Choosing moments to bound the energy of dibenzo[g,p]chrysene in the Pariser–Parr–Pople model

The molecule is C₂₆H₁₆, with the SMILES c1ccc2c(c1)c1ccccc1c1c3ccccc3c3ccccc3c21. Its 26 carbons, numbered in that order, have one π orbital each, and the 31 bonds are 1–2–3–4–5–6, 7–8–…–26, 1–6, 4–26, 5–7, 7–12, 13–26, 14–19 and 20–25. The Hamiltonian is H = −t Σ hᵢⱼ + U Σ nᵢ↑nᵢ↓ + Σ Vᵢⱼ(nᵢ − 1)(nⱼ − 1), where hᵢⱼ = Σσ (c†ᵢσ cⱼσ + h.c.) hops along a bond. Here t = 2.4 eV and U = 11.26 eV. The geometry is idealized as flat, with bonds of 1.4 Å and regular rings. The last sum has each pair of atoms once. At r Å apart, Vᵢⱼ is Ohno's form U/√(1 + (Ur/14.4)²) rounded to 0.01 eV, which at the shortest distances gives 7.59 eV at 1.40 Å, 5.25 eV at 2.425 Å and 4.68 eV at 2.80 Å.

E₀ is the lowest energy of this finite lattice model with 26 π electrons. Which of 10 families of constraints raise a lower bound on it most cheaply?

Bounds are rounded outwards (lower ones down, upper ones up), and in the table of candidates, shares between 1.5% and 2% are rounded down. Unless stated otherwise, gaps and percentages come from the printed numbers.

The Hückel levels are ±6.292, ±5.468, ±4.878, ±4.539, ±3.988, ±3.162, ±3.140, ±3.067, ±2.400 (twice), ±1.902, ±1.691 and ±1.227 eV, so 26 free electrons close a shell below a gap of 2.454 eV, at a total of −88.31 eV. With the interaction, the best determinant found gives E₀ ≤ −61.434 eV, and a matrix-product state of bond dimension 200 gives E₀ ≤ −64.947 eV. Their difference, 3.513 eV, serves as the correlation energy.

A ground state makes the matrix ⟨A†B⟩ positive semidefinite for A, B in any list of operators, and has ⟨A†(Σnᵢ − 26)⟩ = 0, so the least ⟨H⟩ under these conditions is a lower bound. The first list has 1, cᵢσ, nᵢ, nᵢ↑nᵢ↓, cᵢ↑cᵢ↓, the spins Sᵢ and their adjoints. Averaging over spin rotations, particle–hole conjugation and the four permutations of the atoms that preserve H leaves 420 unknown moments, and the bound is −88.309 eV, which up to rounding is no better than dropping the interaction. No state has the optimal moments found. They make atom 2 empty, single and double with probabilities p₀ = 0.000, p₁ = 1.000 and p₂ = 0.000, for which Cauchy–Schwarz limits √(⟨h₁₂⟩² + ⟨h₂₃⟩²) to √(8p₁)(√p₀ + √p₂) = 0.00, yet they have √(1.258² + 1.397²) = 1.88.

At atom 4 the equations of motion are
  [c₄↑, H] = −2.4c₃↑ − 2.4c₅↑ − 2.4c₂₆↑ + 11.26n₄↓c₄↑ + φc₄↑,
  [n₄↓c₄↑, H] = 11.26n₄↓c₄↑ + φn₄↓c₄↑ − 2.4(n₄↓c₃↑ − S⁻₄c₃↓ + c†₃↓c₄↑c₄↓) − 2.4(n₄↓c₅↑ − S⁻₄c₅↓ + c†₅↓c₄↑c₄↓) − 2.4(n₄↓c₂₆↑ − S⁻₄c₂₆↓ + c†₂₆↓c₄↑c₄↓),
where φ = 7.59(n₃ − 1) + 7.59(n₅ − 1) + 7.59(n₂₆ − 1) + 5.25(n₂ − 1) + … is the potential of the other atoms.
They suggest some of these 10 candidates, each taken together with adjoints, spin-rotated images and i ↔ j:
- Hubbard operators: nᵢ↓cᵢ↑ on the 26 atoms
- bond hops: c†ᵢσ cⱼσ′ on the 31 bonds
- bond pairs: cᵢσ cⱼσ′ on the 31 bonds
- spin-dressed electrons: Sᶻᵢcⱼ↑ + S⁻ᵢcⱼ↓ on the 31 bonds
- charge-dressed electrons: nᵢcⱼ↑ on the 31 bonds
- electron triples: cᵢ↑cᵢ↓cⱼ↑ on the 31 bonds
- distant spin dressings: Sᶻᵢcₖ↑ + S⁻ᵢcₖ↓ on the 46 pairs i, k two bonds apart
- distant charge dressings: nᵢcₖ↑ on the 46 pairs i, k two bonds apart
- three-site density matrices: ρ ⪰ 0 on the 46 connected triples
- stationarity conditions: ⟨[H, A†B]⟩ = 0, true of any eigenstate, for A and B of the form cᵢ↑ or nᵢ↓cᵢ↑

Each round tries every candidate left. The table gives the share of the remaining gap that it closes, and in brackets the moments that it adds. Of those that close at least 2% and a third of the round's largest share, the best per added moment is kept. A row ends when its family is kept, and too large means over 3500 moments. Nothing tried in round 6 reaches 2%, so we stop there. Figures for sets whose bounds aren't printed use unrounded values.

candidate | round 1 | round 2 | round 3 | round 4 | round 5 | round 6
Hubbard operators | 42% (127)
bond hops | 75% (686) | 64% (686)
bond pairs | 19% (256) | 0% (256) | 1% (232) | 2% (232) | <0.1% (232) | 1.9% (232)
spin-dressed electrons | 0% (431) | 1% (608) | 7% (596) | 21% (1015) | 21% (969)
charge-dressed electrons | 31% (431) | 55% (608) | 29% (596)
electron triples | 0% (268) | 0.2% (259) | 0% (247) | 0% (247) | <0.1% (224) | 0.2% (224)
distant spin dressings | 0% (794) | 1% (1070) | 3% (1070) | too large | too large | too large
distant charge dressings | 0% (794) | 28% (1070) | 7% (1070) | 16% (1649) | too large | too large
three-site density matrices | 44% (428) | 27% (396) | 16% (337) | 11% (291)
stationarity conditions | 0% (157) | 0% (157) | 0% (157) | 0% (157) | 0% (157) | 0% (157)

round | added | moments | largest block | seconds for the kept set | E₀ ≥ | gap/correlation energy
1 | Hubbard operators | 547 | 14 | 0.4 | −78.413 | 383%
2 | bond hops | 1233 | 17 | 3.0 | −69.787 | 138%
3 | charge-dressed electrons | 1829 | 30 | 4.4 | −68.361 | 97%
4 | three-site density matrices | 2120 | 30 | 6.5 | −67.978 | 86%
5 | spin-dressed electrons | 3089 | 46 | 21 | −67.337 | 68%

The distant charge dressings work together with the Hubbard operators: they raise the bound by under 0.001 eV in round 1, but by 3.710 eV in round 2. Once the bond hops are in, the gain from charge-dressed electrons falls from 7.399 eV to 1.426 eV. Leaving one family out of the final set multiplies its gap by 1.27 (Hubbard operators), 2.1 (bond hops), 1.38 (charge-dressed electrons), 1.13 (three-site density matrices) and 1.27 (spin-dressed electrons).

Here are some uncertified moments of the optima found, beside the symmetry-averaged trial state's. Some spin correlations are left out.

moment | round 1 | round 2 | round 5 | trial state
⟨n₁↑n₁↓⟩ | 0.208 | 0.182 | 0.185 | 0.201
⟨n₂↑n₂↓⟩ | 0.208 | 0.183 | 0.186 | 0.202
⟨n₃↑n₃↓⟩ | 0.202 | 0.182 | 0.188 | 0.199
⟨n₄↑n₄↓⟩ | 0.225 | 0.206 | 0.211 | 0.215
⟨n₅↑n₅↓⟩ | 0.225 | 0.204 | 0.208 | 0.215
⟨n₆↑n₆↓⟩ | 0.205 | 0.183 | 0.187 | 0.200
⟨n₁₃↑n₁₃↓⟩ | 0.216 | 0.200 | 0.205 | 0.210
⟨h₁₂⟩ | 1.251 | 1.211 | 1.191 | 1.194
⟨h₁₆⟩ | 1.367 | 1.323 | 1.323 | 1.360
⟨h₂₃⟩ | 1.372 | 1.329 | 1.328 | 1.363
⟨h₃₄⟩ | 1.165 | 1.152 | 1.136 | 1.134
⟨h₄₅⟩ | 1.096 | 1.079 | 1.079 | 1.129
⟨h₄,₂₆⟩ | 0.925 | 0.952 | 0.905 | 0.809
⟨h₅₆⟩ | 1.182 | 1.166 | 1.151 | 1.142
⟨S₁·S₂⟩ | – | – | −0.223 | −0.194
⟨S₁·S₆⟩ | – | – | −0.269 | −0.252
⟨S₂·S₃⟩ | – | – | −0.270 | −0.253
⟨S₃·S₄⟩ | – | – | −0.188 | −0.172
⟨S₄·S₅⟩ | – | – | −0.153 | −0.166
⟨S₄·S₂₆⟩ | – | – | −0.119 | −0.085

With the multipliers checked in interval arithmetic, the families kept give −67.337 ≤ E₀ ≤ −64.947 eV. For the plain Hubbard model on the same graph, in units of t, here is the bracket with the first list and Hubbard operators, and the share of it that one more family closes.

model | Hubbard, U = 1t | Hubbard, U = 2t | Hubbard, U = 4t
E₀ ≤ | −30.619 | −25.343 | −17.372
E₀ ≥ | −30.993 | −26.441 | −20.025
bond hops | 0% | 0% | 0%
bond pairs | 0% | 0% | 0%
spin-dressed electrons | 40% | 50% | 48%
charge-dressed electrons | 19% | 21% | 20%
electron triples | 0% | 0% | 0%
distant spin dressings | 19% | 21% | 19%
distant charge dressings | 8% | 6% | 3%
three-site density matrices | 6% | 10% | 14%
stationarity conditions | 0% | 0% | 0%